A one-dimensional cluster A₂B₂ with contact forces

The real line holds two bosons A of mass 5 and two bosons B of mass 1. H = Σpᵢ²/2mᵢ + Σgᵢⱼδ(xᵢ − xⱼ) over six pairs (ħ = 1), where g(AA) = −1, g(AB) = −1 and g(BB) = −2. Is A₂B₂ stable, and where is the bottom E of its spectrum?

Decimal bounds, including those on the margin of stability, are rounded outwards (lower ones down, upper ones up). Percentages come from the printed bounds.

A pair of reduced mass μ has the cusp exp(−κ|x|), with κ = −μg: κ(AA) = 1 × 5/2 = 5/2, κ(AB) = 1 × 5/6 = 5/6 and κ(BB) = 2 × 1/2 = 1. So A₂ is bound at −½ × 5/2 × 1 = −5/4, AB is bound at −½ × 5/6 × 1 = −5/12 and B₂ is bound at −½ × 1 × 2 = −1.

Hall–Post: the internal kinetic energy is the sum of the pairs' relative ones with weights (mᵢ + mⱼ)/12, and each weight divides that pair's energy. That gives E ≥ −(5/4)/(5/6) − 4 × (5/12)/(1/2) − 1/(1/6) = −65/6 ≥ −10.8334.

Barta: E is at least the least Hψ/ψ of any positive ψ. The product ψ of the six cusps cancels every δ, and decays in each gap at the rate a = Σκ of the pairs spanning it. With vᵢ = −∂ᵢ ln ψ/mᵢ, the four orderings up to reflection have
ordering | a | v | Hψ/ψ = −Σ½mv² | probability
AABB | 25/6, 10/3, 8/3 | −5/6, 1/6, 2/3, 8/3 | −125/72 − 5/72 − 2/9 − 32/9 = −67/12 | 1240/2921
ABAB | 25/6, 31/6, 8/3 | −5/6, −1, 1/2, 8/3 | −125/72 − 1/2 − 5/8 − 32/9 = −77/12 | 800/2921
ABBA | 25/6, 31/6, 25/6 | −5/6, −1, 1, 5/6 | −125/72 − 1/2 − 1/2 − 125/72 = −161/36 | 256/2921
BAAB | 8/3, 31/6, 8/3 | −8/3, −1/2, 1/2, 8/3 | −32/9 − 5/8 − 5/8 − 32/9 = −301/36 | 625/2921
The least value, in BAAB, proves E ≥ −301/36 ≥ −8.3612. The probabilities go as 1/Πa, halved for ABBA and BAAB with no separate mirror image, and averaging gives E ≤ −73709/11684 ≤ −6.3085.

The v need not be a gradient. Squaring ∂ᵢ + mᵢvᵢ proves E ≥ −max Σ½mv² whenever the separation speeds of two neighbours, before and after their exchange, add up to at least −2g: 2 for AA, 2 for AB and 4 for BB. The optimum rounds to this, with v reversed and negated in mirror images.
ordering | v | Σ½mv²
AABB | −0.87, 0.13, 0.86, 2.86 | 6.3941
ABAB | −0.93, −0.7, 0.57, 2.53 | 6.41995
ABBA | −1.04, −1, 1, 1.04 | 6.408
BAAB | −2.27, −0.5, 0.5, 2.27 | 6.4029
In AABB, for instance, AA has 2 × 1 = 2, AB has 0.73 + 1.27 = 2 with ABAB and BB has 2 × 2 = 4. Hence E ≥ −6.41995.

For an upper bound, let the rate in a gap depend freely on the two groups that it separates: a = 4.4 for A–AB₂, 2.6 for B–A₂B, 3.5 for A₂–B₂ and 5.2 for AB–AB.
ordering | probability, rounded to sum to 1 | v | Σ½mv² | contacts Σga
AABB | 0.4096 | −0.88, 0.18, 0.9, 2.6 | 5.802 | −4.4 − 3.5 − 5.2 = −13.1
ABAB | 0.2757 | −0.88, −0.8, 0.52, 2.6 | 6.312 | −4.4 − 5.2 − 2.6 = −12.2
ABBA | 0.0814 | −0.88, −0.8, 0.8, 0.88 | 4.512 | −4.4 − 10.4 − 4.4 = −19.2
BAAB | 0.2333 | −2.6, −0.52, 0.52, 2.6 | 8.112 | −2.6 − 5.2 − 2.6 = −10.4
The unrounded entries give E ≤ −6.3425, and sums of 3, 8 and 24 such functions, with identical particles told apart and then symmetrized, give −6.3552, −6.3669 and −6.3696 (0.62 s).

Against E ≤ −6.3696, relative gaps are 70% for Hall–Post, 31% for Barta and 0.55% for the unrounded v, whose bound is −6.4044 (7 ms). Uncertified, the optimum's multipliers (and the trial state) give probability 0.388 (0.399) to AABB, 0.270 (0.271) to ABAB and 0.277 (0.254) to BAAB, the trial state's three likeliest orderings, while ⟨δ⟩ is 3.01 (3.04) for AA, 1.69 (1.68) for AB and 1.52 (1.49) for BB.

The same bound on the fragments gives thresholds of at least −2.6724 for B + A₂B, at least −2.4624 for A + AB₂, −9/4 for A₂ + B₂ and −5/6 for AB + AB. So A₂B₂ is stable, by at least 3.6972, or about 58% of |E|.